A waveguide of width 4 with five bulges

x | 0 | 2 | 6 | 7 | 9 | 10 | 12 | 14 | 18 | 22 | 26 | 29
ceiling | 4 | 5 | 4 | 6 | 4 | 7 | 5 | 4 | 7 | 4 | 7 | 4
floor | 0 | 0 | 0 | 0 | 0 | 0 | 0 | 0 | 0 | 0 | 0 | 0

Two hard walls run straight between these heights, and level beyond them. Bound the eigenvalues λₙ of −∇² below the continuum.

Bounds are rounded outwards (lower ones down, upper ones up), and all levels with the potential V are rounded down. Gaps and percentages come from the printed numbers.

The continuum's edge is π²/16 = 0.6168503. A cross-section of width w costs at least V = π²/w², so the lowest level of −f″ + Vf is a lower bound. Trial states f(x) times the local transverse ground state instead see W = V + (π²(a² + ab + b²)/3 + (a − b)²/4)/w², where a and b are the floor's and ceiling's slopes. So every level of −f″ + Wf is an upper bound (Born–Huang).

x | w | a, b | Ww²
0 to 2 | 4 to 5 | 0, 1/2 | 13π²/12 + 1/16 = 10.75
2 to 6 | 5 to 4 | 0, −1/4 | 49π²/48 + 1/64 = 10.09
6 to 7 | 4 to 6 | 0, 2 | 7π²/3 + 1 = 24.03
7 to 9 | 6 to 4 | 0, −1 | 4π²/3 + 1/4 = 13.41
9 to 10 | 4 to 7 | 0, 3 | 4π² + 9/4 = 41.73
10 to 12 | 7 to 5 | 0, −1 | 4π²/3 + 1/4 = 13.41
12 to 14 | 5 to 4 | 0, −1/2 | 13π²/12 + 1/16 = 10.75
14 to 18 | 4 to 7 | 0, 3/4 | 19π²/16 + 9/64 = 11.86
18 to 22 | 7 to 4 | 0, −3/4 | 19π²/16 + 9/64 = 11.86
22 to 26 | 4 to 7 | 0, 3/4 | 19π²/16 + 9/64 = 11.86
26 to 29 | 7 to 4 | 0, −1 | 4π²/3 + 1/4 = 13.41

At the energy edge − κ², the solution that decays on the left starts with f′/f = κ. By Sturm, a level lies lower exactly if f has a node or ends with f′/f < −κ. In unit steps, integrate with each step's least V at κ = 0.56, and with its largest W at κ = 0.37. The integration carries unrounded values.

to x | w there | least V | f′/f | largest W | f′/f
1 | 9/2 | 0.487 | 0.480 | 0.672 | 0.409
2 | 5 | 0.395 | 0.388 | 0.531 | 0.327
3 | 19/4 | 0.395 | 0.346 | 0.447 | 0.221
4 | 9/2 | 0.437 | 0.357 | 0.498 | 0.196
5 | 17/4 | 0.487 | 0.397 | 0.559 | 0.229
6 | 4 | 0.546 | 0.455 | 0.631 | 0.306
7 | 6 | 0.274 | 0.292 | 1.502 | 0.877
8 | 5 | 0.274 | 0.203 | 0.536 | 0.501
9 | 4 | 0.395 | 0.244 | 0.838 | 0.567
10 | 7 | 0.201 | 0.110 | 2.608 | 1.391
11 | 6 | 0.201 | 0.004 | 0.372 | 0.524
12 | 5 | 0.274 | −0.025 | 0.536 | 0.382
13 | 9/2 | 0.395 | 0.066 | 0.531 | 0.314
14 | 4 | 0.487 | 0.225 | 0.672 | 0.382
15 | 19/4 | 0.437 | 0.291 | 0.741 | 0.461
16 | 11/2 | 0.326 | 0.243 | 0.526 | 0.348
17 | 25/4 | 0.253 | 0.154 | 0.392 | 0.189
18 | 7 | 0.201 | 0.042 | 0.304 | 0.002
19 | 25/4 | 0.201 | −0.061 | 0.304 | −0.185
20 | 11/2 | 0.253 | −0.120 | 0.392 | −0.341
21 | 19/4 | 0.326 | −0.110 | 0.526 | −0.446
22 | 4 | 0.437 | 0.021 | 0.741 | −0.349
23 | 19/4 | 0.437 | 0.146 | 0.741 | −0.159
24 | 11/2 | 0.326 | 0.148 | 0.526 | −0.135
25 | 25/4 | 0.253 | 0.084 | 0.392 | −0.262
26 | 7 | 0.201 | −0.020 | 0.304 | −0.623
27 | 6 | 0.201 | −0.128 | 0.372 | −2.073
28 | 5 | 0.274 | −0.181 | 0.536 | node
29 | 4 | 0.395 | −0.112 | 0.838 | –

The first ends above −0.56 with no node, so no level is below 0.3032. The second has a node, so λ₁ ≤ 0.4800. These and finer steps give these levels, where with V only the first is a bound:

step | levels with V | with W
1 | 0.3108, 0.3478, 0.3819, 0.5078, 0.5750 | 0.4765, 0.5400, 0.61068
1/4 | 0.3417, 0.3876, 0.4195, 0.5372, 0.61050 | 0.4321, 0.4912, 0.5864
1/32 | 0.3514, 0.3988, 0.4349, 0.5461 | 0.4206, 0.4790, 0.5778

Cutting off a lead 1.5 widths down with a Robin wall of coefficient κ leaves a tail that costs at least its threshold minus κ². So λₙ is at least the smaller of that and the cut region's n-th level, which finite elements bound by Lehmann–Goerisch. The same functions, with tails that decay at the rate κ, give upper bounds. Binding is the edge minus the upper bound.

n | κ | lower | upper | binding/edge | gap/binding
1 | 0.473 | 0.393022 | 0.393031 | 36.3% | 0.0040%
2 | 0.415 | 0.444568 | 0.444581 | 27.9% | 0.0075%
3 | 0.3342 | 0.50484 | 0.50504 | 18.1% | 0.18%
4 | 0.2156 | 0.570325 | 0.570348 | 7.54% | 0.049%

Neumann cuts at x = 0 and 29 leave level 5 at or above 0.6698, so exactly four levels lie below the edge. Of the binding energies of the first four, in steps of 1/32, V gives 119%, 127%, 163% and 152%, and W gives 88%, 80%, 35% and nothing.